Three-index conditions on a few orbitals: FSC⁻ with C–S–F at 180°, (8e, 7o)

The model geometry is Cs, with these bond lengths in Å: C–S 1.54; S–F 2.01. Angle: F–S–C 125°. From there the angle C–S–F is set to 180°. H is the Coulomb Hamiltonian of 8 electrons in the 7 natural orbitals of a ¹A′ CASSCF/def2-SVP solution, with 12 inner orbitals (10 a′, 2 a″) kept full. This finite model is defined by its integrals in double precision, and its lower bounds say nothing about the continuum.

Orbitals (Cs labels; main atomic weights):
1 (a′): on C; C 2p 57%, C 2s 37%
2 (a′): σ(C–S); S 3p 44%, C 2s 30%
3 (a′), 4 (a″): π(C–S); S 3p 64%, C 2p 34%
5 (a′), 6 (a″): π*(C–S); C 2p 65%, S 3p 33%
7 (a′): σ*(C–S); S 3p 43%, C 2p 24%

The determinant Φ with occupations |2222000⟩ lies at −534.4604 hartree. E is H's lowest singlet eigenvalue, in millihartree (mEh) from there, and −E will be called the correlation energy. On which orbitals must T1 and T2′ be imposed to mend the DQG lower bound?

Energy bounds are rounded outwards (lower ones down, upper ones up). The gaps and percentages that follow come from the printed numbers.

⟨H⟩ is linear in the one- and two-electron density matrices (the moments), so its minimum under conditions that every state obeys is a lower bound, here certified in interval arithmetic. The minimizing moments are called the optimum. With annihilators a, occupations n = a†a and their total N, ⟨B†B⟩ ≥ 0 for any linear combination B of monomials aa (D), a†a† (Q) or a†a (G). For aaa (T1) or a†aa (T2), the three-electron terms cancel in ⟨B†B + BB†⟩ ≥ 0. T2′ is ⟨B†B + CC†⟩ ≥ 0, where C is of type a†aa and B adds single annihilators to it. The moments are spin-invariant, and obey the sum rules ⟨X(N − 8)⟩ = ⟨XS_z⟩ = 0 for X = 1 or a†a.

Full CI (260 ¹A′ functions) gives a state Ψ with the leading weights |2222000⟩ 0.920, |2211110⟩ 0.019, |2202200⟩ 0.014, |2220020⟩ 0.014, |2112101⟩ 0.0058, |2121011⟩ 0.0058 and occupations 1.982, 1.971, 1.940, 1.940, 0.071, 0.071, 0.025. Ψ proves E ≤ −104.381 and is numerically exact, so a lower bound's gap to that is its own slack. DQG gives E ≥ −111.79 in 0.09 s, a gap of 7.409 mEh, or 7.1% of the correlation energy.

Restricted to k orbitals, T1 and T2′ are matrices with one row for each operator, or k(2k² − k + 1) spin-adapted rows. The DQG optimum, with (uncertified) occupations 1.973, 1.968, 1.931, 1.931, 0.083, 0.083, 0.030, violates them by over 10⁻⁵ on 3 of the 21 pairs, 18 of the 35 triples and 34 of the 35 quadruples of orbitals. An eigenvalue is the least value of a condition's mean square over B with coefficients of norm 1. Each line below adds the conditions on one of the most violated sets to DQG, or on all sets of a size at once, as separate matrices.
orbitals | rows | lowest eigenvalue | E ≥ | DQG gap closed
{3,6} | 14 | −0.0021 | −111.79 | 0%
{4,5} | 14 | −0.0021 | −111.79 | 0%
{1,2,7} | 48 | −0.0035 | −110.84 | 13%
{1,3,6} | 48 | −0.0034 | −111.73 | 0.8%
{1,4,5} | 48 | −0.0034 | −111.73 | 0.8%
{1,2,3,6} | 116 | −0.0071 | −111.37 | 5.7%
{1,2,4,5} | 116 | −0.0071 | −111.37 | 5.7%
{3,4,5,6} | 116 | −0.0044 | −111.32 | 6.3%
{1,2,5,7} | 116 | −0.0041 | −110.56 | 17%
all pairs | 294 | – | −111.74 | 0.7%
all triples | 1680 | – | −110.50 | 17%
all quadruples | 4060 | – | −109.36 | 33%

Now grow the best of those quadruples, 1 [on C], 2 [σ(C–S)], 5 [π*(C–S)] and 7 [σ*(C–S)], by adding each time the orbital that exposes the lowest eigenvalue. The DQG optimum violates T1 on the set. Take B₁ = a₇↑a₂↓a₁↑, B₂ = a₇↑a₂↓a₂↑ and B₃ = a₇↑a₂↑a₁↓ (braces are anticommutators).
rounded mean of | Ψ | DQG
{B₁†, B₁} = n₁↑n₂↓n₇↑ + (1−n₁↑)(1−n₂↓)(1−n₇↑) = 1 − n₁↑ − n₂↓ − n₇↑ + n₁↑n₂↓ + n₁↑n₇↑ + n₂↓n₇↑ | 0.0083 | 0.0084
{B₂†, B₂} = n₂↑n₂↓n₇↑ + (1−n₂↑)(1−n₂↓)(1−n₇↑) | 0.0059 | 0.0058
{B₃†, B₃} = n₁↓n₂↑n₇↑ + (1−n₁↓)(1−n₂↑)(1−n₇↑) | 0.0044 | 0.0043
{B₁†, B₂} = [n₂↓n₇↑ − (1−n₂↓)(1−n₇↑)]a†₁↑a₂↑ = −(1 − n₂↓ − n₇↑)a†₁↑a₂↑ | −0.0060 | −0.0070
{B₁†, B₃} = [n₇↑ + (1−n₇↑)]a†₁↑a†₂↓a₂↑a₁↓ = a†₁↑a†₂↓a₂↑a₁↓ | −0.0019 | −0.0010
{B₂†, B₃} = −[n₂↑n₇↑ − (1−n₂↑)(1−n₇↑)]a†₂↓a₁↓ = (1 − n₂↑ − n₇↑)a†₂↓a₁↓ | 0.0027 | 0.0037
For B = B₁ + 2B₂ − B₃, the last column gives ⟨B†B + BB†⟩ = 0.0084 + 4×0.0058 + 0.0043 − 4×0.0070 + 2×0.0010 − 4×0.0037 = −0.0049, against 0.0053 in Ψ.
The DQG optimum violates T2′ on the set. Take B₁ = a†₁↓a₇↑a₂↑ and B₂ = a†₂↓a₇↑a₂↑.
rounded mean of | Ψ | DQG
{B₁†, B₁} = (1−n₁↓)n₂↑n₇↑ + n₁↓(1−n₂↑)(1−n₇↑) = n₁↓ − n₁↓n₂↑ − n₁↓n₇↑ + n₂↑n₇↑ | 0.0040 | 0.0018
{B₂†, B₂} = n₂↑(1−n₂↓)n₇↑ + (1−n₂↑)n₂↓(1−n₇↑) | 0.0026 | 0.0003
{B₁†, B₂} = −[n₂↑n₇↑ − (1−n₂↑)(1−n₇↑)]a†₂↓a₁↓ = (1 − n₂↑ − n₇↑)a†₂↓a₁↓ | 0.0027 | 0.0037
In the last column the cross term's size exceeds the Cauchy–Schwarz limit √(0.0018×0.0003) = 0.0007. For B = B₁ − B₂, ⟨B†B + BB†⟩ = 0.0018 + 0.0003 − 2×0.0037 = −0.0053, against 0.0012 in Ψ. With 116 rows on {1,2,5,7} (0.2 s), E ≥ −110.56: 17% of the DQG gap is closed.

Adding orbital 3, 4 or 6 would expose an eigenvalue of −0.0048, −0.0055 or −0.0033, so 4 [π(C–S)] is next. The previous optimum violates T1 on the enlarged set. Take B₁ = a₇↑a₄↓a₁↑ and B₂ = a₇↑a₄↓a₂↑.
rounded mean of | Ψ | optimum
{B₁†, B₁} = n₁↑n₄↓n₇↑ + (1−n₁↑)(1−n₄↓)(1−n₇↑) = 1 − n₁↑ − n₄↓ − n₇↑ + n₁↑n₄↓ + n₁↑n₇↑ + n₄↓n₇↑ | 0.0073 | 0.0099
{B₂†, B₂} = n₂↑n₄↓n₇↑ + (1−n₂↑)(1−n₄↓)(1−n₇↑) | 0.0027 | 0.0019
{B₁†, B₂} = [n₄↓n₇↑ − (1−n₄↓)(1−n₇↑)]a†₁↑a₂↑ = −(1 − n₄↓ − n₇↑)a†₁↑a₂↑ | −0.0036 | −0.0058
In the last column the cross term's size exceeds the Cauchy–Schwarz limit √(0.0099×0.0019) = 0.0043. For B = B₁ + 2B₂, ⟨B†B + BB†⟩ = 0.0099 + 4×0.0019 − 4×0.0058 = −0.0057, against 0.0037 in Ψ.
The previous optimum violates T2′ on the enlarged set. Take B₁ = a†₁↓a₅↓a₄↑, B₂ = a†₄↑a₅↑a₁↑ and B₃ = a†₄↓a₅↓a₁↑, with {B₁†, B₂} = 0.
rounded mean of | Ψ | optimum
{B₁†, B₁} = (1−n₁↓)n₄↑n₅↓ + n₁↓(1−n₄↑)(1−n₅↓) = n₁↓ − n₁↓n₄↑ − n₁↓n₅↓ + n₄↑n₅↓ | 0.0247 | 0.0271
{B₂†, B₂} = n₁↑(1−n₄↑)n₅↑ + (1−n₁↑)n₄↑(1−n₅↑) | 0.0096 | 0.0054
{B₃†, B₃} = n₁↑(1−n₄↓)n₅↓ + (1−n₁↑)n₄↓(1−n₅↓) | 0.0095 | 0.0047
{B₁†, B₃} = −[n₅↓ + (1−n₅↓)]a†₄↑a†₄↓a₁↓a₁↑ = −a†₄↑a†₄↓a₁↓a₁↑ | −0.0062 | −0.0063
{B₂†, B₃} = −[n₁↑ + (1−n₁↑)]a†₄↓a†₅↑a₅↓a₄↑ = −a†₄↓a†₅↑a₅↓a₄↑ | −0.0028 | −0.0048
For B = B₁ + 3B₂ + 4B₃, the last column gives ⟨B†B + BB†⟩ = 0.0271 + 9×0.0054 + 16×0.0047 − 8×0.0063 − 24×0.0048 = −0.0147, against 0.1463 in Ψ. With 230 rows on {1,2,4,5,7} (0.2 s), E ≥ −110.11: 23% of the DQG gap is closed.

Adding orbital 3 or 6 would expose an eigenvalue of −0.0044 or −0.0057, so 6 [π*(C–S)] is next. The previous optimum violates T1 on the enlarged set. Take B₁ = a₆↑a₄↑a₂↓ and B₂ = a₆↑a₄↑a₁↓.
rounded mean of | Ψ | optimum
{B₁†, B₁} = n₂↓n₄↑n₆↑ + (1−n₂↓)(1−n₄↑)(1−n₆↑) = 1 − n₂↓ − n₄↑ − n₆↑ + n₂↓n₄↑ + n₂↓n₆↑ + n₄↑n₆↑ | 0.0042 | 0.0039
{B₂†, B₂} = n₁↓n₄↑n₆↑ + (1−n₁↓)(1−n₄↑)(1−n₆↑) | 0.0035 | 0.0022
{B₁†, B₂} = [n₄↑n₆↑ − (1−n₄↑)(1−n₆↑)]a†₂↓a₁↓ = −(1 − n₄↑ − n₆↑)a†₂↓a₁↓ | 0.0024 | 0.0039
In the last column the cross term's size exceeds the Cauchy–Schwarz limit √(0.0039×0.0022) = 0.0029. For B = B₁ − B₂, ⟨B†B + BB†⟩ = 0.0039 + 0.0022 − 2×0.0039 = −0.0017, against 0.0029 in Ψ.
The previous optimum violates T2′ on the enlarged set. Take B₁ = a†₅↓a₅↑a₄↑ and B₂ = a†₆↓a₆↑a₄↑.
rounded mean of | Ψ | optimum
{B₁†, B₁} = n₄↑n₅↑(1−n₅↓) + (1−n₄↑)(1−n₅↑)n₅↓ = n₅↓ + n₄↑n₅↑ − n₄↑n₅↓ − n₅↑n₅↓ | 0.0167 | 0.0167
{B₂†, B₂} = n₄↑n₆↑(1−n₆↓) + (1−n₄↑)(1−n₆↑)n₆↓ | 0.0018 | 0.0008
{B₁†, B₂} = [n₄↑ + (1−n₄↑)]a†₅↑a†₆↓a₆↑a₅↓ = a†₅↑a†₆↓a₆↑a₅↓ | −0.0042 | −0.0060
In the last column the cross term's size exceeds the Cauchy–Schwarz limit √(0.0167×0.0008) = 0.0037. For B = B₁ + 2B₂, ⟨B†B + BB†⟩ = 0.0167 + 4×0.0008 − 4×0.0060 = −0.0041, against 0.0071 in Ψ. With 402 rows on {1,2,4,5,6,7} (0.5 s), E ≥ −108.83: 40% of the DQG gap is closed.

Orbital 3 [π(C–S)] comes last. With 644 rows on {1,2,3,4,5,6,7} (1.3 s), E ≥ −105.020: 91% of the DQG gap is closed, and 0.639 mEh (0.61% of the correlation energy) is left.

Leaving one orbital out loses part of the full gain, from DQG to T1 and T2′ on all orbitals:
orbital | occupation in Ψ | E ≥ | share of the full gain lost
1 [on C] | 1.982 | −110.08 | 75%
2 [σ(C–S)] | 1.971 | −110.51 | 81%
3 [π(C–S)] | 1.940 | −108.83 | 56%
4 [π(C–S)] | 1.940 | −108.83 | 56%
5 [π*(C–S)] | 0.071 | −108.93 | 58%
6 [π*(C–S)] | 0.071 | −108.93 | 58%
7 [σ*(C–S)] | 0.025 | −109.29 | 63%